Closed-form bounds for a C₂₁H₁₅ radical with four hexagons in the Hubbard model

The molecule is C₂₁H₁₅, with the SMILES [CH2]c1ccc2cc3ccc4ccc(C=C)cc4c3cc2c1. Its 21 carbons, numbered in that order, have one π orbital each, and the 24 bonds are 1–2–…–15, 16–17–18–19–20–21, 2–21, 5–20, 7–18, 10–17 and 13–16. The Hamiltonian is H = −t Σ hᵢⱼ + U Σ nᵢ↑nᵢ↓, where hᵢⱼ = Σσ (c†ᵢσ cⱼσ + h.c.) hops along a bond. Here t = 1 and U = 1, so energies are in units of t.

We bracket E₀, the lowest energy of this finite lattice model with 21 π electrons, from the bond graph and its spectrum. Working figures are rounded, while bounds come from interval arithmetic.

Bounds are rounded outwards (lower ones down, upper ones up), and working figures to the nearest. Gaps and percentages come from the printed bounds, and a percentage after “at least” is rounded down.

The graph is bipartite, with the 11 atoms 1, 3, 5, 7, 9, 11, 13, 15, 17, 19 and 21 on one sublattice and 10 on the other, so by Lieb's theorem the ground state has spin 1/2. Its adjacency matrix A has one zero eigenvalue, and the others are ±x, where y = x² solves y¹⁰ − 24y⁹ + 241y⁸ − … + 103 = 0. So x = 2.4998, 2.2377, 1.9137, 1.6126, 1.4497, 1.3026, 1.1252, 0.8652, 0.6557 and 0.4877. Dropping the repulsion gives E₀ ≥ −2Σx ≥ −28.300.

At half filling the repulsion equals 0.5Σ(nᵢ − 1)². Shared equally among each atom's bonds, it leaves 24 dimers, whose lowest states are singlets at w/2 − √(w²/4 + 4), with w the mean of 1/degree over the two ends.

degrees | bonds | w | energy ≥
1 and 2 | 1 | 3/4 | −1.6599
1 and 3 | 1 | 2/3 | −1.6943
2 and 2 | 3 | 1/2 | −1.7656
2 and 3 | 15 | 5/12 | −1.8025
3 and 3 | 4 | 1/3 | −1.8403

These add up to −43.0497, worse than dropping the repulsion. Give each atom all of its repulsion and half of each hop. Its d neighbours act as one orbital with hopping √d/2, so that star's lowest energy is 0.25 − √(0.0625 + d). With two of degree 1, 11 of degree 2 and eight of degree 3, E₀ ≥ −2×0.7808 − 11×1.1862 − 8×1.5000 = −26.6098.

Langer and Mattis's bound splits H − 5.25 by spin, into two copies of Tσ + 0.25Σsᵢ(nᵢσ − ½), where Tσ is one spin's hopping and sᵢ = 2nᵢ,−σ − 1 = ±1 is conserved. With s the diagonal matrix of those signs, each is at least −½tr√(A² + 0.0625 − 0.25(As + sA)). Changing sign on one sublattice reverses only the last term, so by concavity it can be dropped:
E₀ ≥ 5.25 − tr√(A² + 0.0625) ≈ 5.25 − 2(2.5123 + 2.2516 + 1.9300 + 1.6319 + 1.4711 + 1.3264 + 1.1526 + 0.9006 + 0.7017 + 0.5480) − 0.25 = −23.8524, and the certified bound is E₀ ≥ −23.853.

For upper bounds, let the two spins fill the negative levels of −A with opposite staggered potentials ±Δ. At Δ = 0.05, with ω = √(x² + Δ²), each eigenvalue ±x contributes −x²/ω to the hopping energy and Δ/ω to the total staggered moment.

x | eigenvalues | ω | x²/ω | Δ/ω
2.4998 | 2 | 2.5003 | 2.4993 | 0.0200
2.2377 | 2 | 2.2383 | 2.2371 | 0.0223
1.9137 | 2 | 1.9144 | 1.9130 | 0.0261
1.6126 | 2 | 1.6134 | 1.6118 | 0.0310
1.4497 | 2 | 1.4506 | 1.4488 | 0.0345
1.3026 | 2 | 1.3036 | 1.3016 | 0.0384
1.1252 | 2 | 1.1263 | 1.1241 | 0.0444
0.8652 | 2 | 0.8666 | 0.8638 | 0.0577
0.6557 | 2 | 0.6576 | 0.6538 | 0.0760
0.4877 | 2 | 0.4903 | 0.4851 | 0.1020
0.0000 | 1 | 0.0500 | 0.0000 | 1.0000

The hopping energy is −28.2768, and the moment per atom is m = 0.09070. Each atom's double occupancy is (1 − mᵢ²)/4, and uneven moments only lower the total, so this spin-density wave's repulsion is at most 5.25(1 − m²) ≈ 5.2068, and E₀ ≤ −23.070. A self-consistent unrestricted determinant reaches −23.145, with |n↑ − n↓| = 0.62 (1), 0.28 (21), 0.10 (19), 0.07 (2, 3), 0.05 (5), 0.04 (4, 6, 7, 9), 0.03 (20), 0.02 (8, 18), 0.01 (10, 11, 12, 13, 15, 16, 17) and 0.004 (14) on the atoms in brackets.

A product of singlets puts the six-electron ground state on the hexagons {2, 3, 4, 5, 20, 21} and {10, 11, 12, 13, 16, 17} (at most −6.6011 each) and the two-electron one on 6–7, 8–9, 14–15 and 18–19 (0.5 − √4.25 = −1.5616 each), and leaves one electron on atom 1. The other eight bonds average to zero, so E₀ ≤ −19.448.

With the unrestricted determinant, −23.853 ≤ E₀ ≤ −23.145, a gap of 3.1% of that state's binding energy from separate atoms. A matrix-product state of bond dimension 200 reaches −23.485, so at least 48% of that gap is on the upper side. The ground state is also a trial state at any other U′, with energy E₀ + (U′ − 1)D, where D = Σ⟨nᵢ↑nᵢ↓⟩. Langer and Mattis's bound is −28.300 at U′ = 0 and −20.382 at U′ = 2, so (−20.382 + 23.485)/1 ≤ D ≤ (−23.485 + 28.300)/1. The mean double occupancy D/21 therefore lies between 0.147 and 0.230.